Casimir bounds for Fe₈ as a sulfide-bridged doubly bridged double cubane

Sites 1, 3…7 are Fe³⁺ (s = 5/2); sites 2, 8 are Fe²⁺ (s = 2). H = Σ J Sᵢ·Sⱼ over 14 bonds (model values, cm⁻¹):
J = 400 on 3–6, 4–5
J = 300 on 1–3, 1–4, 3–4, 5–6, 5–7, 6–7
J = 250 on 2–4, 5–8
J = 150 on 1–2, 2–3, 6–8, 7–8
Bound E₀, the lowest of its 1,166,400 energies, by splitting H into solvable pieces.

Bounds, including those in the coupled state's steps, are rounded outwards (lower ones down, upper ones up). Gaps, the slack and its shares come from the printed numbers.

If H is a sum of pieces, E₀ is at least the sum of their lowest eigenvalues. S(A) sums the spins on the sites A, so S(A)² = Σ s(s+1) + 2Σ Sᵢ·Sⱼ. Two such spins of sizes a and b, coupled to c (written a ⊗ b → c), have S(A)·S(B) = [c(c+1) − a(a+1) − b(b+1)]/2. Images are under (1 7)(2 8)(3 6)(4 5).

Minimizing each bond, E₀ ≥ −4×150×2×(5/2 + 1) − 6×300×(5/2)×(5/2 + 1) − 2×250×2×(5/2 + 1) − 2×400×(5/2)×(5/2 + 1) = −30450. That would need S₃·S(1,2,4,6) = −3×8.75 − 7 = −33.25, below its minimum −26.25.

A star is a site with some of its neighbours. A linear program shares the couplings among stars:
  200 S₄·S(1,2,3,5) ≥ −200×(5/2)×(19/2 + 1) = −5250; likewise S₅·S(4,6,7,8)
  100 S₁·S(2,3,4) ≥ −100×(5/2)×(7 + 1) = −2000; likewise S₇·S(5,6,8)
  50 S₂·S(1,3,4) ≥ −50×2×(15/2 + 1) = −850; likewise S₈·S(5,6,7)
  100 S₃·S(1,2,6) ≥ −100×(5/2)×(7 + 1) = −2000; likewise S₆·S(3,7,8)
  100 S₃·S(1,4,6) ≥ −100×(5/2)×(15/2 + 1) = −2125; likewise S₆·S(3,5,7)
Pairs in several pieces get their full J: 100 + 50 = 150 on 1–2, 2–3; 3×100 = 300 on 1–3; 200 + 100 = 300 on 1–4, 3–4; 200 + 50 = 250 on 2–4; 4×100 = 400 on 3–6; 2×200 = 400 on 4–5 (and pairs equivalent by symmetry). So E₀ ≥ −2×5250 − 2×2000 − 2×850 − 2×2000 − 2×2125 = −24450. No weights do better: ⟨Sᵢ·Sⱼ⟩ = −5 on 1–2, 2–3, 6–8, 7–8; −8.75 on 1–3, 6–7; −6.25 on 1–4, 3–4, 3–6, 5–6, 5–7; −7 on 2–4, 5–8; −6.75 on 4–5 obeys all such inequalities at this energy. But it makes S(1,2,3,4)² = 32.25 + 2×(−2×5 − 8.75 − 2×6.25 − 7) = −44.25, below its minimum 0.75.

Adding triangles and tetrahedra:
  75 S(1,2,3,4)² ≥ 75×(1/2)×(3/2) = 56.25; likewise S(5,6,7,8)²
  75 S(1,3,4)² ≥ 75×(1/2)×(3/2) = 56.25; likewise S(5,6,7)²
  100 S₄·S(2,5) ≥ −100×(5/2)×(9/2 + 1) = −1375; likewise S₅·S(4,8)
  400 S₃·S₆ ≥ −400×(5/2)×(5/2 + 1) = −3500
  200 S₄·S₅ ≥ −200×(5/2)×(5/2 + 1) = −1750
Pairs in several pieces get their full J: 2×150 = 300 on 1–3, 1–4, 3–4; 150 + 100 = 250 on 2–4; 200 + 2×100 = 400 on 4–5 (and pairs equivalent by symmetry). Subtract the squares' s(s+1) terms, 900×8.75 + 150×6 = 8775. So E₀ ≥ 2×56.25 + 2×56.25 − 2×1375 − 3500 − 1750 − 8775 = −16550. Bicliques such as S(1,2)·S(3,4) gain nothing.

S(A)², S(B)² and S(A)·S(B) commute, so mixed pieces are solvable too, bonded or not:
  200 S₄·S(1,2,3,5) + 40 S(1,2,3,5)² is least at 5/2 ⊗ 11/2 → 3: 200×(−16.25) + 40×35.75 = −1820 [2 images]
  110 S₃·S(1,4,6) + 25 S(1,4,6)² is least at 5/2 ⊗ 11/2 → 3: 110×(−16.25) + 25×35.75 = −893.75 [2 images]
  −50 S₃·S(5,7,8) + 25 S(5,7,8)² is least at 5/2 ⊗ 2 → 9/2: −50×5 + 25×6 = −100 [2 images]
  −10 S₄·S(3,6,8) + 12.5 S(3,6,8)² is least at 5/2 ⊗ 1 → 7/2: −10×2.5 + 12.5×2 = 0 [2 images]
  −70 S₄·S(6,7,8) + 22.5 S(6,7,8)² is least at 5/2 ⊗ 3 → 11/2: −70×7.5 + 22.5×12 = −255 [2 images]
  −25 S₁·S(2,6) + 12.5 S(2,6)² is least at 5/2 ⊗ 5/2 → 5: −25×6.25 + 12.5×8.75 = −46.875 [2 images]
  65 S₃·S(1,6) + 12.5 S(1,6)² is least at 5/2 ⊗ 5 → 5/2: 65×(−15) + 12.5×30 = −600 [2 images]
  −10 S₁·S₅ ≥ −10×(5/2)×(5/2) = −62.5; likewise S₄·S₇
Pairs in several pieces get their full J: 80 + 50 + 45 − 25 = 150 on 1–2; 110 + 80 + 65 + 45 = 300 on 1–3; 200 + 2×50 = 300 on 1–4; 80 − 10 − 70 = 0 on 1–5, 2–5; 50 + 25 − 25 − 50 = 0 on 1–6; 80 + 45 + 25 = 150 on 2–3; 200 + 50 = 250 on 2–4; 2×25 − 50 = 0 on 2–6; 200 + 110 − 10 = 300 on 3–4; 80 + 50 − 10 − 50 − 70 = 0 on 3–5; 2×110 + 2×65 + 2×25 = 400 on 3–6; 2×200 = 400 on 4–5 (and pairs equivalent by symmetry). Subtract the squares' s(s+1) terms, 705×8.75 + 225×6 = 7518.75. So E₀ ≥ −2×1820 − 2×893.75 − 2×100 − 2×255 − 2×46.875 − 2×600 − 2×62.5 − 7518.75 = −15075.

Any state's mean energy bounds E₀ from above. A collinear state with 2, 3, 5, 7 down frustrates 1–4, 2–3, 5–7, 6–8 and gives −2×2500 − 4×1875 − 2×1250 − 2×750 + 2×750 + 2×1875 = −11250. In a coupled state Sᵢ acts as gᵢS(A) (projection theorem), with g = 1 at first. Joining A to B adds the energy K times the product S(A)·S(B), where K = Σ J gᵢgⱼ over the bonds between them:
  Align S(1,2) to 9/2: g = 4/9 for s = 2 and 5/9 for s = 5/2, inner bonds 150×5 = 750.
  Align S(3,7) to 5: g = 1/2.
  Align S(4,8) to 9/2: g = 4/9 for s = 2 and 5/9 for s = 5/2.
  S(4,8) with S₅, 9/2 ⊗ 5/2 → 2: product (6 − 24.75 − 8.75)/2 = −13.75, K = 400×(5/9) + 250×(4/9) = 1000/3, energy −13750/3; g scales by (24.75 − 13.75)/6 = 11/6 and −5/6.
  S(1,2) with S(4,5,8), 9/2 ⊗ 2 → 5/2: product (8.75 − 24.75 − 6)/2 = −11, K = 300×(5/9)×(55/54) + 250×(4/9)×(55/54) = 68750/243, energy < −3112.1; g scales by (24.75 − 11)/8.75 = 11/7 and −4/7.
  S(1,2,4,5,8) with S₆, 5/2 ⊗ 5/2 → 5: product (30 − 8.75 − 8.75)/2 = 6.25, K = 300×(10/21) + 150×(−88/189) = 4600/63, energy 28750/63; g scales by 1/2 and 1/2.
  S(1,2,4,5,6,8) with S(3,7), 5 ⊗ 5 → 0: product (0 − 30 − 30)/2 = −30, K = 15200/63, energy < −7238.0.
So E₀ ≤ 750 − 13750/3 − 3112.1 + 28750/63 − 7238.0 < −13727, with S = 0.

method | certified E₀ | relative gap to −14326
14 bonds | ≥ −30450 | 113%
+ 60 stars | ≥ −24450 | 71%
+ 10 triangles and tetrahedra | ≥ −16550 | 16%
+ 7 bicliques | ≥ −16550 | 16%
16 pieces as above | ≥ −15075 | 5.2%
best mixed pieces found (0.3 s) | ≥ −14886 | 3.9%
SDP, ⟨O†O⟩ ≥ 0 for O linear in the spins (16 moments, <0.1 s) | ≥ −16775 | 17%
SDP, O quadratic (230 moments, 0.1 s) | ≥ −14510 | 1.3%
collinear | ≤ −11250 | 21%
coupled | ≤ −13727 | 4.2%
matrix-product state (80 multiplets kept, S = 0, 1 s) | ≤ −14326 | 0

Uncertified ⟨Sᵢ·Sⱼ⟩, averaged over images, in the matrix-product state (coupled state in brackets): 3.28 (4.25) on 1–2, −6.46 (−7.02) on 1–3, −4.10 (−4.90) on 1–4, −1.10 (−4.07) on 2–3, −5.85 (−5.55) on 2–4, 0.34 (3.67) on 3–4, −7.54 (−7.50) on 3–6, −7.28 (−7.64) on 4–5. The last split's slack, −14326 + 15075 = 749, divides among its pieces by how far their means in that state (from unrounded correlations) exceed their minima:
piece | mean | minimum | share with images
110 S₃·S(1,4,6) + 25 S(1,4,6)² | −803 | −893.75 | 24%
−50 S₃·S(5,7,8) + 25 S(5,7,8)² | −46 | −100 | 14%
−10 S₄·S(3,6,8) + 12.5 S(3,6,8)² | 54 | 0 | 14%
−25 S₁·S(2,6) + 12.5 S(2,6)² | −1 | −46.875 | 12%
200 S₄·S(1,2,3,5) + 40 S(1,2,3,5)² | −1778 | −1820 | 11%
65 S₃·S(1,6) + 12.5 S(1,6)² | −561 | −600 | 10%
−10 S₁·S₅ | −35 | −62.5 | 7%
−70 S₄·S(6,7,8) + 22.5 S(6,7,8)² | −233 | −255 | 6%
Rounding makes the shares total 98%.